LiHe₃⁸⁺ as a zigzag: a lower bound from the local energy, built term by term

An electron moves around these fixed nuclei, with positions (x, y, z) in bohr:
  1: charge 3 at (0.94, 0.33, 0)
  2: charge 2 at (0.04, −0.49, 0)
  3: charge 2 at (−1.16, 0.11, 0)
  4: charge 2 at (−2.06, −0.71, 0)
E is the ground-state energy. In atomic units, without the constant repulsion between the nuclei, H = −∇²/2 + V, where V is the sum over the nuclei of −(charge)/(distance from the nucleus). Write Δ for ∇².
A variational calculation with many Gaussians gives E ≈ −7.94 (computed). The task is to prove a lower bound without a basis set.

Terms that are alike share a coefficient, and are written as sums:
  Σ is over all the nuclei
  Σ_A is over nucleus 1
  Σ_B is over nucleus 2
  Σ_C is over nucleus 3
  Σ_D is over nucleus 4
  Σ_K is over the pair (1, 2), 1.2 apart
  Σ_M is over the pair (2, 3), 1.3 apart
Inside a sum, a is the electron's distance from the first nucleus and b from the second. So |∇a| = 1 and Δa = 2/a, and c = ∇a·∇b is the cosine of the angle between the directions to the two nuclei. Also r² = x² + y² + z².

The local energy of φ = exp(−S) is
  W = Hφ/φ = V + ΔS/2 − |∇S|²/2.
For any state ψ, integration by parts gives ⟨ψ|H − W|ψ⟩ = ∫|∇ψ − ψ∇φ/φ|²/2 ≥ 0, so E ≥ inf W (Barta's inequality). Here S must be finite inside the region. It may have cusps, but no kink across a surface, which would add a delta function to W. W is concave in the coefficients of S, so optimizing them is a convex problem with one constraint for each configuration, and only a few constraints are active. Adding a multiple of f to S changes W at the rate Δf/2 − ∇S·∇f. It can raise the best bound by at most its coefficient times the sum of these rates, weighted by the active constraints' Lagrange multipliers. Limits are for ε → 0⁺. Where W diverges, the constraint is that its leading coefficient is not negative, and the rates are those of that coefficient. The rates use the printed coefficients. Multipliers and optimized values are only computed. The multipliers add up to 1, apart from those where W diverges, and negligible ones are left out. “Proved” means that W ≥ the bound was verified for all configurations by interval arithmetic on boxes, with 1/r as a coordinate far away, and with each pole bounded through its coefficient. Proved bounds are rounded down, and the gaps and their percentages come from the bounds and E as printed.

Start with S = α Σ_A(a) + β Σ_B(a) + γ Σ_C(a) + δ Σ_D(a), a product of orbitals on all the nuclei. W's poles at the nuclei must not be negative, so α ≥ 3, β ≥ 2, γ ≥ 2 and δ ≥ 2. But far away all the ∇a are parallel, so |∇S|² tends to at least 81, and the best bound is only −81/2. S needs each cusp only near its own nucleus.

Each new term comes from a scan of simple ones, with additive constants sized from the variational calculation. Every candidate in turn is added, with all the coefficients roughly optimized, and one is picked by how close its bound comes to the computed E, with a penalty for a long formula. The other candidates shown are sampled afterwards, favouring those that gain, but leaving out any that beat it or nearly tie. Pairs of the candidates shown are tried too, though some may be skipped. A pair is kept only if it looks clearly better than those tried that include the term picked and have no tiny coefficient. The search also tries dropping a term that it added earlier, or changing any additive constant in it. These tries are reported only when they are adopted.

Round 1. About 390 candidates are tried for a term ηf, including these:
  f = ln(Σ_A(exp(−6a)) + Σ_B(exp(−6a)) + 2 Σ_C(exp(−6a)) + Σ_D(exp(−6a))).
  f = Σ_A(ln(1 + a)), Δf = Σ_A(2/(a(1 + a)) − 1/(1 + a)²).
  f = ln(2 Σ_A(exp(−1.5a)) + Σ_B(exp(−1.5a)) + Σ_C(exp(−1.5a)) + Σ_D(exp(−1.5a))).
  f = y/(0.2 + r²), Δf = 8r²y/(0.2 + r²)³ − 10y/(0.2 + r²)².
  f = Σ_M(ln(0.5 + ab)), Δf = Σ_M(2a/(b(0.5 + ab)) + 2b/(a(0.5 + ab)) + 2c/(0.5 + ab) − a²/(0.5 + ab)² − b²/(0.5 + ab)² − 2abc/(0.5 + ab)²).
With all the coefficients optimized again:
  f | best η | bound
  ln(Σ_A(exp(−6a)) + Σ_B(exp(−6a)) + 2 Σ_C(exp(−6a)) + Σ_D(exp(−6a))) | −0.30 | −10.40
  Σ_A(ln(1 + a)) | 0.28 | −39.01
  ln(2 Σ_A(exp(−1.5a)) + Σ_B(exp(−1.5a)) + Σ_C(exp(−1.5a)) + Σ_D(exp(−1.5a))) | −2.1 | −8.19
  y/(0.2 + r²) | no gain (meaning under about 1% of what is left to gain)
  Σ_M(ln(0.5 + ab)) | 2.5 | −12.47
Keep ln(2 Σ_A(exp(−1.5a)) + Σ_B(exp(−1.5a)) + Σ_C(exp(−1.5a)) + Σ_D(exp(−1.5a))), so that S = α Σ_A(a) + β Σ_B(a) + γ Σ_C(a) + δ Σ_D(a) + η ln(2 Σ_A(exp(−1.5a)) + Σ_B(exp(−1.5a)) + Σ_C(exp(−1.5a)) + Σ_D(exp(−1.5a))).
With η = −2.12, δ = 0.2, γ = −0.11, β = −0.07 and α = 0.2, E ≥ −8.2 is proved, which leaves a gap of 0.26 to the computed E.
At the optimum, the active constraints are:
  (1) (0.883, 0.359, 0.319), 0.33 from nucleus 1: multiplier 0.91
  (2) (0.05, −0.68, 0.08), 0.21 from nucleus 2: multiplier 0.09

Round 2. About 380 candidates are tried for a term ζf, including these:
  f = xy/√(0.05 + r²), Δf = 3r²xy/((0.05 + r²)²√(0.05 + r²)) − 7xy/((0.05 + r²)√(0.05 + r²)).
  f = ln(2 Σ_A(exp(−2.5a)) + Σ_B(exp(−2.5a)) + Σ_C(exp(−2.5a)) + Σ_D(exp(−2.5a))).
  f = ln(Σ(1/(2 + a))), for which, with m for the sum, ∇m = Σ((−1/(2 + a)²)∇a), Δm = Σ(2/(2 + a)³ − 2/(a(2 + a)²)) and Δf = Δm/m − |∇m|²/m².
  f = ln(Σ_A(exp(−2.5a)) + Σ_B(exp(−2.5a)) + Σ_C(exp(−2.5a)) + 0.03 Σ_D(exp(−2.5a))).
With all the coefficients optimized again:
  f | rates at (1), (2) | weighted sum | best ζ | bound
  xy/√(0.05 + r²) | −0.71, 0.18 | −0.63 | −0.018 | −8.185
  ln(2 Σ_A(exp(−2.5a)) + Σ_B(exp(−2.5a)) + Σ_C(exp(−2.5a)) + Σ_D(exp(−2.5a))) | 0.033, −3.9 | −0.32 | −0.32 | −8.109
  ln(Σ(1/(2 + a))) | 0.082, −0.14 | 0.062 | 2.0 | −8.087
  ln(Σ_A(exp(−2.5a)) + Σ_B(exp(−2.5a)) + Σ_C(exp(−2.5a)) + 0.03 Σ_D(exp(−2.5a))) | 0.28, −4.4 | −0.14 | −0.28 | −8.166
Keep ln(Σ(1/(2 + a))), so that S = α Σ_A(a) + β Σ_B(a) + γ Σ_C(a) + δ Σ_D(a) + η ln(2 Σ_A(exp(−1.5a)) + Σ_B(exp(−1.5a)) + Σ_C(exp(−1.5a)) + Σ_D(exp(−1.5a))) + ζ ln(Σ(1/(2 + a))).
With ζ = 1.97, η = −2.33, δ = 0.2, γ = 0.02, β = 0.07 and α = 0.237, E ≥ −8.091 is proved, which leaves a gap of 0.15.
At the optimum, the active constraints are:
  (1) (0.73, 0.43, 0.38), 0.45 from nucleus 1: multiplier 0.53
  (2) (−0.05, −0.42, 0.29), 0.31 from nucleus 2: multiplier 0.2
  (3) (1.1, 0.08, 0), 0.30 from nucleus 1: multiplier 0.2
  (4) (1.02, 0.33, 0), 0.080 from nucleus 1: multiplier 0.05
  (5) (1/ε, 0.3/ε, 0), far away: multiplier 0.02

Round 3. About 380 candidates are tried for a term κf, including these:
  f = Σ_K(a/(a + b)), Δf = Σ_K(2/(a(a + b)) − 2(2 + c)/(a + b)² − 2a/(b(a + b)²) + 4a(1 + c)/(a + b)³).
  f = ln(2 Σ_A(exp(−3a)) + Σ_B(exp(−3a)) + Σ_C(exp(−3a)) + Σ_D(exp(−3a))).
  f = x/√(0.2 + r²), Δf = 3r²x/((0.2 + r²)²√(0.2 + r²)) − 5x/((0.2 + r²)√(0.2 + r²)).
  f = ln(5 Σ_A(exp(−6a)) + Σ_B(exp(−6a)) + Σ_C(exp(−6a)) + Σ_D(exp(−6a))).
  f = ln(2 Σ_A(exp(−2.5a)) + Σ_B(exp(−2.5a)) + Σ_C(exp(−2.5a)) + Σ_D(exp(−2.5a))).
With all the coefficients optimized again:
  f | rates at (1), (2), (3), (4), (5) | weighted sum | best κ | bound
  Σ_K(a/(a + b)) | −0.42, −0.36, −0.12, 5.6, 0 | −0.039 | no gain
  ln(2 Σ_A(exp(−3a)) + Σ_B(exp(−3a)) + Σ_C(exp(−3a)) + Σ_D(exp(−3a))) | 2.1, −2.1, −0.80, −27, 12 | −0.58 | −0.11 | −8.056
  x/√(0.2 + r²) | 0.51, 1.2, −1.2, −1.4, 0 | 0.20 | 0.055 | −8.082
  ln(5 Σ_A(exp(−6a)) + Σ_B(exp(−6a)) + Σ_C(exp(−6a)) + Σ_D(exp(−6a))) | 3.5, −6.7, −2.1, −55, 24 | −2.2 | −0.018 | −8.058
  ln(2 Σ_A(exp(−2.5a)) + Σ_B(exp(−2.5a)) + Σ_C(exp(−2.5a)) + Σ_D(exp(−2.5a))) | 1.8, −1.4, −0.59, −22, 10 | −0.34 | −0.19 | −8.063
Keep ln(2 Σ_A(exp(−3a)) + Σ_B(exp(−3a)) + Σ_C(exp(−3a)) + Σ_D(exp(−3a))), so that S = α Σ_A(a) + β Σ_B(a) + γ Σ_C(a) + δ Σ_D(a) + η ln(2 Σ_A(exp(−1.5a)) + Σ_B(exp(−1.5a)) + Σ_C(exp(−1.5a)) + Σ_D(exp(−1.5a))) + ζ ln(Σ(1/(2 + a))) + κ ln(2 Σ_A(exp(−3a)) + Σ_B(exp(−3a)) + Σ_C(exp(−3a)) + Σ_D(exp(−3a))).
With κ = −0.11, ζ = 1.9, η = −1.99, δ = 0.2, γ = 0.034, β = 0.09 and α = 0.365, E ≥ −8.061 is proved, which leaves a gap of 0.12.
At the optimum, the active constraints are:
  (1) (0.62, 0.26, 0.49), 0.59 from nucleus 1: multiplier 0.561
  (2) (1.12, −0.07, 0), 0.44 from nucleus 1: multiplier 0.16
  (3) (1.07, 0.34, 0), 0.13 from nucleus 1: multiplier 0.15
  (4) (−0.19, −0.22, 0.04), 0.36 from nucleus 2: multiplier 0.11
  (5) (−0.09, −0.64, 0), 0.20 from nucleus 2: multiplier 0.01
  (6) (1/ε, 0.3/ε, 0), far away: multiplier 0.009

Round 4. About 380 candidates are tried for a term νf, including these:
  f = Σ_M(1/(a + b)), Δf = Σ_M(−2/(a(a + b)²) − 2/(b(a + b)²) + 4(1 + c)/(a + b)³).
  f = Σ_D(ln(1 + a)), Δf = Σ_D(2/(a(1 + a)) − 1/(1 + a)²).
  f = Σ_K(ln(a + b)), Δf = Σ_K(2/(a(a + b)) + 2/(b(a + b)) − 2(1 + c)/(a + b)²).
  f = Σ_M(a/(a + b)), Δf = Σ_M(2/(a(a + b)) − 2(2 + c)/(a + b)² − 2a/(b(a + b)²) + 4a(1 + c)/(a + b)³).
  f = ln(Σ(a)), for which, with m for the sum, ∇m = Σ((1)∇a), Δm = Σ(2/a) and Δf = Δm/m − |∇m|²/m².
  f = ln(Σ_A(exp(−4a)) + 5 Σ_B(exp(−4a)) + Σ_C(exp(−4a)) + Σ_D(exp(−4a))).
  f = Σ_K(1/(a + b)), Δf = Σ_K(−2/(a(a + b)²) − 2/(b(a + b)²) + 4(1 + c)/(a + b)³).
With all the coefficients optimized again:
  f | rates at (1), (2), (3), (4), (5), (6) | weighted sum | best ν | bound
  Σ_M(1/(a + b)) | 0.021, 0.20, 0.47, −1.9, −0.83, 0 | −0.10 | −0.026 | −8.055
  Σ_D(ln(1 + a)) | 0.158, −0.232, −0.715, 0.483, 0.633, 0 | 0.0037 | no gain
  Σ_K(ln(a + b)) | −0.75, −0.71, 0.70, 0.37, −0.45, 0 | −0.39 | −0.10 | −8.023
  Σ_M(a/(a + b)) | −0.10, 0.12, −0.10, 0.29, 1.0, 0 | −0.01 | no gain
  ln(Σ(a)) | 0.0434, −0.501, −0.664, 1.16, 0.576, 0 | −0.022 | no gain
  ln(Σ_A(exp(−4a)) + 5 Σ_B(exp(−4a)) + Σ_C(exp(−4a)) + Σ_D(exp(−4a))) | 5.5, 4.5, −16, −5.3, −9.5, 16 | 0.87 | 0.0056 | −8.054
  Σ_K(1/(a + b)) | 0.67, 0.70, 0.11, 0.071, 0.76, 0 | 0.52 | 0.068 | −8.029
Keep Σ_K(ln(a + b)), so that S = α Σ_A(a) + β Σ_B(a) + γ Σ_C(a) + δ Σ_D(a) + η ln(2 Σ_A(exp(−1.5a)) + Σ_B(exp(−1.5a)) + Σ_C(exp(−1.5a)) + Σ_D(exp(−1.5a))) + ζ ln(Σ(1/(2 + a))) + κ ln(2 Σ_A(exp(−3a)) + Σ_B(exp(−3a)) + Σ_C(exp(−3a)) + Σ_D(exp(−3a))) + ν Σ_K(ln(a + b)).
With ν = −0.1, κ = −0.13, ζ = 1.3, η = −1.85, δ = 0.21, γ = −0.014, β = 0.118 and α = 0.45, E ≥ −8.026 is proved, which leaves a gap of 0.086.
At the optimum, the active constraints are:
  (1) (0.69, 0.5, 0.56), 0.64 from nucleus 1: multiplier 0.47
  (2) (1.172, 0.321, 0), 0.23 from nucleus 1: multiplier 0.22
  (3) (0.62, 0.08, 0), 0.41 from nucleus 1: multiplier 0.21
  (4) (0.41, 0.18, 0), 0.55 from nucleus 1: multiplier 0.05
  (5) (−0.08, −0.66, 0), 0.21 from nucleus 2: multiplier 0.05
  (6) (0.94 + ε, 0.33, 0), on nucleus 1: εW → α − 1.36η − 0.2ζ − 2.96κ + 0.821ν − 3 (to three digits), multiplier 0.39

Round 5. About 380 candidates are tried for a term τf, including these:
  f = ln(Σ_A(exp(−3a)) + Σ_B(exp(−3a)) + Σ_C(exp(−3a)) + 30 Σ_D(exp(−3a))).
  f = ln(Σ_A(exp(−2.5a)) + Σ_B(exp(−2.5a)) + Σ_C(exp(−2.5a)) + 0.03 Σ_D(exp(−2.5a))).
  f = ln(Σ_A(exp(−1.5a)) + 0.5 Σ_B(exp(−1.5a)) + Σ_C(exp(−1.5a)) + Σ_D(exp(−1.5a))).
  f = ln(Σ_A(exp(−1.5a)) + 0.7 Σ_B(exp(−1.5a)) + Σ_C(exp(−1.5a)) + Σ_D(exp(−1.5a))).
  f = ln(Σ_A(exp(−2.5a)) + Σ_B(exp(−2.5a)) + Σ_C(exp(−2.5a)) + 30 Σ_D(exp(−2.5a))).
The rates are left out, because not all their weighted sums are reliable.
With all the coefficients optimized again:
  f | best τ | bound
  ln(Σ_A(exp(−3a)) + Σ_B(exp(−3a)) + Σ_C(exp(−3a)) + 30 Σ_D(exp(−3a))) | 0.069 | −8.012
  ln(Σ_A(exp(−2.5a)) + Σ_B(exp(−2.5a)) + Σ_C(exp(−2.5a)) + 0.03 Σ_D(exp(−2.5a))) | 0.058 | −8.018
  ln(Σ_A(exp(−1.5a)) + 0.5 Σ_B(exp(−1.5a)) + Σ_C(exp(−1.5a)) + Σ_D(exp(−1.5a))) | 0.15 | −8.021
  ln(Σ_A(exp(−1.5a)) + 0.7 Σ_B(exp(−1.5a)) + Σ_C(exp(−1.5a)) + Σ_D(exp(−1.5a))) | 0.28 | −8.019
  ln(Σ_A(exp(−2.5a)) + Σ_B(exp(−2.5a)) + Σ_C(exp(−2.5a)) + 30 Σ_D(exp(−2.5a))) | 0.089 | −8.007
Keep ln(Σ_A(exp(−2.5a)) + Σ_B(exp(−2.5a)) + Σ_C(exp(−2.5a)) + 30 Σ_D(exp(−2.5a))), so that S = α Σ_A(a) + β Σ_B(a) + γ Σ_C(a) + δ Σ_D(a) + η ln(2 Σ_A(exp(−1.5a)) + Σ_B(exp(−1.5a)) + Σ_C(exp(−1.5a)) + Σ_D(exp(−1.5a))) + ζ ln(Σ(1/(2 + a))) + κ ln(2 Σ_A(exp(−3a)) + Σ_B(exp(−3a)) + Σ_C(exp(−3a)) + Σ_D(exp(−3a))) + ν Σ_K(ln(a + b)) + τ ln(Σ_A(exp(−2.5a)) + Σ_B(exp(−2.5a)) + Σ_C(exp(−2.5a)) + 30 Σ_D(exp(−2.5a))).
With τ = 0.09, ν = −0.11, κ = −0.124, ζ = 1.3, η = −2.06, δ = 0.21, γ = −0.02, β = 0.106 and α = 0.402, E ≥ −8.01 is proved, which leaves a gap of 0.070.

In all, S = 0.402 Σ_A(a) + 0.106 Σ_B(a) − 0.02 Σ_C(a) + 0.21 Σ_D(a) − 2.06 ln(2 Σ_A(exp(−1.5a)) + Σ_B(exp(−1.5a)) + Σ_C(exp(−1.5a)) + Σ_D(exp(−1.5a))) + 1.3 ln(Σ(1/(2 + a))) − 0.124 ln(2 Σ_A(exp(−3a)) + Σ_B(exp(−3a)) + Σ_C(exp(−3a)) + Σ_D(exp(−3a))) − 0.11 Σ_K(ln(a + b)) + 0.09 ln(Σ_A(exp(−2.5a)) + Σ_B(exp(−2.5a)) + Σ_C(exp(−2.5a)) + 30 Σ_D(exp(−2.5a)))
gives E ≥ −8.01. The gap is 0.88% of the binding energy, −E.